36 particles with the logarithmic repulsion −ln r in a periodic 2D cell

36 identical classical particles lie in a periodic cell of area 36, which is a 60° rhombus. They and their images interact by v(r) = −ln r, in a uniform neutralizing background. Enclose e₀, the least value of the energy per particle e.

Bounds, including the one on the difference from the infinite crystal, are rounded outwards (lower ones down, upper ones up). Gaps come from the printed bounds.

The edges are 6.447, 6.447, and the wave exp(2πik·x) with indices (n₁ n₂) has k² = q/31.177, where q = n₁² + n₂² − n₁n₂. Take Ewald's split v = s + w with s = ½E₁(πr²), and let a hat denote the Fourier transform. Then e = b + ½ Σ s(r) + ½ Σ m ŵ(k). The first sum is over a particle's partners and images, averaged over particles, and the second over k ≠ 0, with m = |Σ exp(2πik·x)|²/1296. The constant is b = [−ŝ(0) − w(0)]/2 = −0.6804863877. Both sums are nonnegative, so e₀ ≥ −0.6805.

A Bravais lattice fits if its reciprocal basis has integer indices with determinant ±36. The best found are:
basis | q | first three r (partners) | ½ Σ s | ½ Σ m ŵ | e, at most
(6 0) (0 6) | 36, 36 | 1.075 (6), 1.861 (6), 2.149 (6) | 0.0089343196 | 0.0109933539 | −0.660558714
(1 6) (6 0) | 31, 36 | 0.997 (2), 1.075 (2), 1.174 (2) | 0.009826 | 0.012226 | −0.65843
(2 −4) (7 4) | 28, 37 | 0.948 (2), 1.089 (2), 1.254 (2) | 0.011463 | 0.014515 | −0.65450
(2 6) (6 0) | 28, 36 | 0.948 (2), 1.075 (2), 1.291 (2) | 0.011637 | 0.014748 | −0.65410
None of 304 numerical descents beats the first.

Following Delsarte and Yudin, move a function g(x) = Σ g_k cos(2πk·x)/36 from the first sum to the second. Both stay nonnegative if g lies below s summed over images and g_k ≥ −ŵ(k), and the bound rises by [g₀ − g(0)]/2. Linear programs find g, and Taylor bounds on boxes prove the inequality. Gaps are relative to the 0.0199 between b and the upper bound. Unused waves have g_k = 0, so their ½ Σ m ŵ is dropped, which is listed for the best trial on the same scale. The relaxed (dual) optimum can give an unused wave an impossible m ≤ −0.002, and the first with k² < 5.5 is named.
q up to | waves | lower bound | gap | dropped | violated | seconds
9 | 36 | −0.6786 | 91% | 55% | m(4 2) = −0.24 | 0.2
19 | 72 | −0.6740 | 68% | 55% | m(5 4) = −0.27 | 0.2
31 | 120 | −0.6718 | 56% | 55% | m(7 6) = −0.0053 | 0.2
67 | 252 | −0.6605817 | 0.12% | under 0.1% | m(9 8) = −0.045 | 0.6 (second of two passes)
103 | 378 | −0.66056139 | 0.013% | under 0.1% | – | 1.2
157 | 582 | −0.660558742 | 0.00014% | under 0.1% | – | 0.3 (second of two passes)
So −0.660558742 ≤ e₀ ≤ −0.660558714. The smallest gaps also reflect the solver's tolerance, which tightens from row to row.

Some waves of the best certificate, with m averaged over those related by symmetry (uncertified; 0 means zero within the solvers' tolerance):
indices | number | q | k | ŵ | ŵ + g_k | m, relaxed | m, trial
(1 1) | 6 | 1 | 0.179 | 4.49 | 4.48 | 0 | 0
(2 1) | 6 | 3 | 0.310 | 1.22 | 1.21 | 0 | 0
(2 2) | 6 | 4 | 0.358 | 0.829 | 0.812 | 0 | 0
(4 2) | 6 | 12 | 0.620 | 0.123 | 0.103 | 0 | 0
(4 3) | 12 | 13 | 0.646 | 0.103 | 0.0825 | 0 | 0
(4 4) | 6 | 16 | 0.716 | 0.0618 | 0.0429 | 0 | 0
(5 3) | 12 | 19 | 0.781 | 0.0385 | 0.0210 | 0 | 0
(5 4) | 12 | 21 | 0.821 | 0.0285 | 0.0130 | 0 | 0
(5 5) | 6 | 25 | 0.895 | 0.0160 | 0.00413 | 0 | 0
(6 3) | 6 | 27 | 0.931 | 0.0121 | 0.0013 | 0 | 0
(6 4) | 12 | 28 | 0.948 | 0.0105 | 0.00073 | 0 | 0
(6 5) | 12 | 31 | 0.997 | 0.00704 | 1.0×10⁻⁶ | 0 | 0
(6 6) | 6 | 36 | 1.075 | 0.00366 | 0 | 1 | 1
(7 4) | 12 | 37 | 1.089 | 0.00322 | 4.3×10⁻⁷ | 0 | 0
(7 5) | 12 | 39 | 1.118 | 0.00250 | 8.1×10⁻⁷ | 0 | 0
(7 6) | 12 | 43 | 1.174 | 0.00151 | 0.00018 | 0 | 0
(8 4) | 6 | 48 | 1.241 | 0.000820 | 0.00094 | 0 | 0
(7 7) | 6 | 49 | 1.254 | 0.000726 | 0.00085 | 0 | 0
(8 5) | 12 | 49 | 1.254 | 0.000726 | 0.0012 | 0 | 0
(8 6) | 12 | 52 | 1.291 | 0.000506 | 0.0011 | 0 | 0

The infinite triangular crystal has e = −0.660558714. The trial matches that, and nothing in this cell is more than 2.8×10⁻⁸ lower.